Casimir bounds for V₉ as a centred cube

All 9 sites are V⁴⁺ (s = 1/2). H = Σ J Sᵢ·Sⱼ over 20 bonds (model values, cm⁻¹):
J = 100 on 1–9, 2–9, 3–9, 4–9, 5–9, 6–9, 7–9, 8–9
J = 60 on 1–2, 1–4, 1–6, 2–3, 2–7, 3–4, 3–8, 4–5, 5–6, 5–8, 6–7, 7–8
Bound E₀, the lowest of its 512 energies, by splitting H into solvable pieces.

Bounds are rounded outwards (lower ones down, upper ones up). Gaps, the slack and its shares come from the printed numbers.

If H is a sum of pieces, E₀ is at least the sum of their lowest eigenvalues. S(A) sums the spins on the sites A, so S(A)² = Σ s(s+1) + 2Σ Sᵢ·Sⱼ. Two such spins of sizes a and b, coupled to c (written a ⊗ b → c), have S(A)·S(B) = [c(c+1) − a(a+1) − b(b+1)]/2. Images are under the 48 symmetries generated by (1 2)(3 4)(5 8)(6 7), (1 2)(3 6)(4 7)(5 8) and (1 4 3 2)(5 8 7 6).

Minimizing each bond, E₀ ≥ −12×60×(1/2)×(1/2 + 1) − 8×100×(1/2)×(1/2 + 1) = −1140. That would need S₉·S(1…8) = −8×0.75 = −6, below its minimum −2.5.

A star is a site with some of its neighbours. A linear program shares the couplings among stars:
  70 S₉·S(1…8) ≥ −70×(1/2)×(4 + 1) = −175
  30 S₁·S(2,4,6,9) ≥ −30×(1/2)×(2 + 1) = −45 [8 images]
Pairs in several pieces get their full J: 2×30 = 60 on 1–2; 70 + 30 = 100 on 1–9 (and pairs equivalent by symmetry). So E₀ ≥ −175 − 8×45 = −535. No weights do better: ⟨Sᵢ·Sⱼ⟩ = −19/48 on 1–2, 1–4, 1–6, 2–3, 2–7, 3–4, 3–8, 4–5, 5–6, 5–8, 6–7, 7–8; −0.3125 on 1–9, 2–9, 3–9, 4–9, 5–9, 6–9, 7–9, 8–9 obeys all such inequalities at this energy. But it makes S(1,2,9)² = 2.25 + 2×(−19/48 − 2×0.3125) = 5/24, below its minimum 0.75.

Adding triangles:
  (40/3) S₁·S(2,4,6) ≥ −(40/3)×(1/2)×(3/2 + 1) = −50/3 [8 images]
  (50/3) S(1,2,9)² ≥ (50/3)×(1/2)×(3/2) = 25/2 [12 images]
Pairs in several pieces get their full J: 100/3 + 2×40/3 = 60 on 1–2; 3×100/3 = 100 on 1–9 (and pairs equivalent by symmetry). Subtract the squares' s(s+1) terms, 600×(3/4) = 450. So E₀ ≥ −8×50/3 + 12×25/2 − 450 = −1300/3. Bicliques such as S(1,3)·S(2,4,9) gain nothing.

S(A)², S(B)² and S(A)·S(B) commute, so mixed pieces are solvable too, bonded or not:
  64 S₉·S(1…8) + 15 S(1…8)² is least at 1/2 ⊗ 1 → 1/2: 64×(−1) + 15×2 = −34
  3 S(1,3,9)·S(2,4,6,8) + 3 S(1,3,9)² is least at 3/2 ⊗ 2 → 1/2: 3×(−4.5) + 3×3.75 = −2.25 [12 images]
  −24 S₁·S(3,5,7,8) + 3 S(3,5,7,8)² is least at 1/2 ⊗ 2 → 5/2: −24×1 + 3×6 = −6 [8 images]
Pairs in several pieces get their full J: 30 + 2×6 + 6×3 = 60 on 1–2; 30 + 3×6 − 2×24 = 0 on 1–3; 30 + 6×3 − 2×24 = 0 on 1–8; 64 + 3×6 + 6×3 = 100 on 1–9 (and pairs equivalent by symmetry). Subtract the squares' s(s+1) terms, 324×0.75 = 243. So E₀ ≥ −34 − 12×2.25 − 8×6 − 243 = −352.

Any state's mean energy bounds E₀ from above. A collinear state with 2, 4, 6, 8 down frustrates 1–9, 3–9, 5–9, 7–9 and gives −4×25 − 12×15 + 4×25 = −180. In a coupled state Sᵢ acts as gᵢS(A) (projection theorem), with g = 1 at first. Joining A to B adds the energy K times the product S(A)·S(B), where K = Σ J gᵢgⱼ over the bonds between them:
  Align S(1,3,5,7) to 2: g = 1/4.
  Align S(2,4,6,8) to 2: g = 1/4.
  S(1,3,5,7) with S(2,4,6,8), 2 ⊗ 2 → 1: product (2 − 6 − 6)/2 = −5, K = 12×60×(1/4)×(1/4) = 45, energy −225; g scales by 1/2 and 1/2.
  S(1…8) with S₉, 1 ⊗ 1/2 → 1/2: product (0.75 − 2 − 0.75)/2 = −1, K = 8×100×(1/8) = 100, energy −100.
So E₀ ≤ −225 − 100 = −325, with S = 1/2.

method | certified E₀ | relative gap to −339.99
20 bonds | ≥ −1140.00 | 235%
+ 335 stars | ≥ −535.00 | 57%
+ 12 triangles | ≥ −433.34 | 27%
+ 50 bicliques | ≥ −433.34 | 27%
21 pieces as above | ≥ −352.00 | 3.5%
SDP, ⟨O†O⟩ ≥ 0 for O linear in the spins (4 moments, <0.1 s) | ≥ −623.34 | 83%
SDP, O quadratic (22 moments, <0.1 s) | ≥ −344.58 | 1.4%
collinear | ≤ −180.00 | 47%
coupled | ≤ −325.00 | 4.4%
diagonalization (blocks ≤ 48, <0.1 s) | −340.01 to −339.99 | 0

Uncertified ⟨Sᵢ·Sⱼ⟩, averaged over images, in the ground state (coupled state in brackets): −0.333 (−0.313) on 1–2, −0.125 (−0.125) on 1–9. The last split's slack, −339.99 + 352 = 12.01, divides among its pieces by how far their means in that state (from unrounded correlations) exceed their minima:
piece | mean | minimum | share with images
−24 S₁·S(3,5,7,8) + 3 S(3,5,7,8)² | −4.875 | −6 | 75%
3 S(1,3,9)·S(2,4,6,8) + 3 S(1,3,9)² | −2.00 | −2.25 | 25%
64 S₉·S(1…8) + 15 S(1…8)² | −34 | −34 | 0%

Diagonalization finds S = 1/2 for the ground state. It puts other total spins, led by 3/2, above −294.86, so at least 45.13 cm⁻¹ higher.